Boundary terms in a cluster bound for the Hubbard model on the cross-linked ladder at n = 1

Spin-½ electrons move on an infinite one-dimensional lattice with sites A and B in each cell. Each cell's bonds, with the far end's cell offset in brackets, are of three types:
  α (legs): A–A(1), B–B(1), with t = 1
  β (rungs): A–B, with t = 1.5
  γ (diagonals): A–B(1), B–A(1), with t = 0.5
Each site has five bonds.

  H = −Σ_bonds t T_ij + Σ_sites U d_i,

with T_ij = Σ_σ (c†_iσ c_jσ + h.c.), n_i = n_i↑ + n_i↓ and d_i = n_i↑ n_i↓. Here U = 2. There is n = 1 electron per site, and e is the ground-state energy per site.

Take the cluster A0 B0 A1 B1 A2 B2, with sites numbered 1 to 6 in that order. Sites are named by position, so B1 is site B of cell 1. Which equalities between the means of equivalent operators raise its lower bound on e most, starting from equal weights?

Bounds are rounded outwards (lower ones down, upper ones up). Gaps and percentages come from the printed numbers.

Averaging a ground state over the lattice's symmetries keeps its energy and gives equivalent terms equal means. All sites are equivalent. So if a cluster operator h has the same total coefficient, for each type of term, as one cell of H − μ Σ n_i, then 2e − 2μ = ⟨h⟩, which is at least the lowest level λ of h over all sectors of particle number and Sᶻ. Each bound has its own best μ, and a cluster's means refer to a mixture of the lowest states of h with the right density. The cluster has the bonds α 13 24 35 46, β 12 34 56, γ 14 23 36 45. Equal weights give
  h = −0.5(T_12 + T_13 + T_24 + T_34 + T_35 + T_46 + T_56) − 0.25(T_14 + T_23 + T_36 + T_45) + (2/3)(d_1 + d_2 + d_3 + d_4 + d_5 + d_6) − μ[(1/3)(n_1 + n_2 + n_3 + n_4 + n_5 + n_6)],
and e ≥ −1.4717 at μ ≈ 2.38. The largest sector has 400 states. Some of the means that should agree are (uncertified)
  T_12 0.981, T_34 0.072.

Upper bounds come from trial states. Uncorrelated sites, filled at random so as to minimize just the on-site terms, have energy 0. A Hartree–Fock state in a doubled cell (local spins up to 0.21, hardly any net spin) gives e ≤ −1.1731. Matrix-product states of bond dimension 16, 40 and 100 give e ≤ −1.1748, −1.2047 and −1.2124. A gap is the distance from a lower bound to −1.2124, relative to the energy 1.2124 gained over the uncorrelated sites.

If operators F and G are equivalent in the lattice, a multiple of F − G may be added to h, and the best one forces ⟨F⟩ = ⟨G⟩. Below, operators are averaged over the permutations generated by (1 2)(3 4)(5 6) and (1 5)(2 6). We write S_i for the spin at i, P_ij = c†_i↑ c†_i↓ c_j↓ c_j↑ + h.c., X_ij = Σ_σ (c†_iσ c_jσ + h.c.) n_i,−σ, Y_ij = Σ_σ (c†_iσ c_jσ + h.c.)(n_i,−σ − n_j,−σ)² and S_ij = ½ c†_i σ c_j + h.c. (σ being the Pauli matrices). For the five types of operator whose means disagree most, among simple ones on up to three orbitals, imposing just the most violated relation gives
  T_12 − T_34, with mean 0.909: e ≥ −1.4193;
  n_3 T_12 − n_1 T_34, with mean 0.904: e ≥ −1.4316;
  Y_12 − Y_34, with mean 0.593: e ≥ −1.4285;
  X_12 − X_34, with mean 0.449: e ≥ −1.4147;
  S_3·S_14 − S_1·S_23, with mean 0.281: e ≥ −1.4266.
Each step below makes such trials and keeps the best, reoptimizing all coefficients. An arrow is a translation, and ~ another symmetry.
step | F | G | their sites | ⟨F⟩, ⟨G⟩ before | both after | lower bound | its rise as a share of the starting gap
1 | X_12 | X_34 | A0 B0 → A1 B1 | 0.506, 0.057 | 0.347 | −1.4147 | 22%
2 | T_12 | T_34 | A0 B0 → A1 B1 | 0.710, 0.608 | 0.676 | −1.4119 | 1.1%
3 | n_1 | n_3 | A0 → A1 | 1.025, 0.949 | 1.000 | −1.4066 | 2.0%
4 | n_1 d_3 | n_3 d_1 | A0 A1 ~ A1 A0 | 0.129, 0.091 | 0.117 | −1.3952 | 4.4%
5 | d_3 T_12 | d_1 T_34 | A1 A0 B0 ~ A0 A1 B1 | 0.114, 0.104 | 0.111 | −1.3942 | 0.4%
6 | Y_12 | Y_34 | A0 B0 → A1 B1 | 0.424, 0.404 | 0.412 | −1.3939 | 0.1%
7 | n_1 d_4 | n_3 d_2 | A0 B1 ~ A1 B0 | 0.187, 0.182 | 0.185 | −1.3934 | 0.2%
8 | d_3 T_24 | d_1 T_24 | A1 B0 B1 ~ A0 B0 B1 | 0.232, 0.226 | 0.230 | −1.3931 | 0.1%
9 | P_34 | P_12 | A1 B1 → A0 B0 | 0.052, 0.047 | 0.050 | −1.3930 | 0.04%
10 | n_3 T_14 | n_1 T_23 | A1 A0 B1 ~ A0 B0 A1 | −0.193, −0.202 | −0.195 | −1.3928 | 0.1%
11 | S_1·S_23 | S_3·S_14 | A0 B0 A1 ~ A1 A0 B1 | −0.154, −0.158 | −0.158 | −1.3926 | 0.1%

Steps 1, 4, 5, 6, 7, 8, 9, 10 and 11 bring in operators that h did not contain. Rounded to three decimals, the final certificate, at μ = 2.147, adds to h
  −0.043(X_12 − X_34) + 0.295(T_12 − T_34) + 0.809(n_1 − n_3) + 0.193(n_1 d_3 − n_3 d_1) + 0.41(d_3 T_12 − d_1 T_34) + 0.07(Y_12 − Y_34) + 0.424(n_1 d_4 − n_3 d_2) + 0.288(d_3 T_24 − d_1 T_24) + 0.23(P_34 − P_12) + 0.103(n_3 T_14 − n_1 T_23) + 0.146(S_1·S_23 − S_3·S_14).
With 0, 1, 2, … electrons the lowest levels are about 0.00, −2.57, −4.94, −5.76, −6.48, −6.82, −7.079, −7.066, −6.98, −6.80, −6.60, −5.73, −4.59. The proved minimum gives e ≥ [−7.0792 + 2.147 × 2]/2 = −1.3926.

Optimizing the weights of H's terms imposes 3 relations and gives −1.3936. Whole families, with R_kij = c†_k↑ c†_k↓ (c_i↓ c_j↑ + c_j↓ c_i↑) + h.c., add to that:
family | more relations | lower bound | share of that gap closed
+ S_k·S_ij | 3 | −1.3931 | 0.3%
+ X_ij | 3 | −1.3932 | 0.2%
+ R_kij | 3 | −1.3934 | 0.1%
+ d_k T_ij | 3 | −1.3934 | 0.1%
+ Y_ij | 1 | −1.3934 | 0.1%
+ P_ij | 1 | −1.3934 | 0.1%
+ d_k S_i·S_j | 3 | −1.3935 | 0.1%
+ the families on up to two orbitals together | 11 | −1.3926 | 0.6%
+ the families on up to three orbitals together | 30 | −1.3925 | 0.6%
The single families' largest mismatches at the optimized weights are S_1·S_23 −0.148 against S_3·S_14 −0.160; X_14 0.061 against X_32 0.052; R_123 0.213 against R_314 0.208; d_3 T_14 −0.104 against d_1 T_23 −0.108; Y_12 0.422 against Y_34 0.408; P_12 0.054 against P_34 0.048; d_1 S_3·S_4 −0.007 against d_3 S_1·S_2 −0.009.
The families n_k T_ij, n_i d_j, n_i n_j, n_k n_i n_j, S_i·S_j, n_k S_i·S_j and d_i d_j, with 13 relations in all, gain next to nothing alone and have no row. The last row took 0.6 s from a warm start, and the eleven chosen relations reach 99.9% of its gain over their starting point.

The gap 0.1801 of the best bound splits among the terms of H by the difference of their uncertified means:
term | coefficient per site | mean in the bound | in the best trial state | part of the gap
d_i | 2 | 0.192 | 0.181 | −0.022
T_ij on α bonds | −1 | 1.255 | 0.751 | 0.504
T_ij on β bonds | −0.75 | 0.689 | 1.094 | −0.304
T_ij on γ bonds | −0.5 | 0.011 | 0.007 | 0.002

Result: −1.3925 ≤ e ≤ −1.2124, a gap of 15%. The lower bound comes from adding the families on up to three orbitals together, by a separate certificate that is not shown. The best mean-field energy found, −1.1731, is too high by 0.0393 to 0.2194.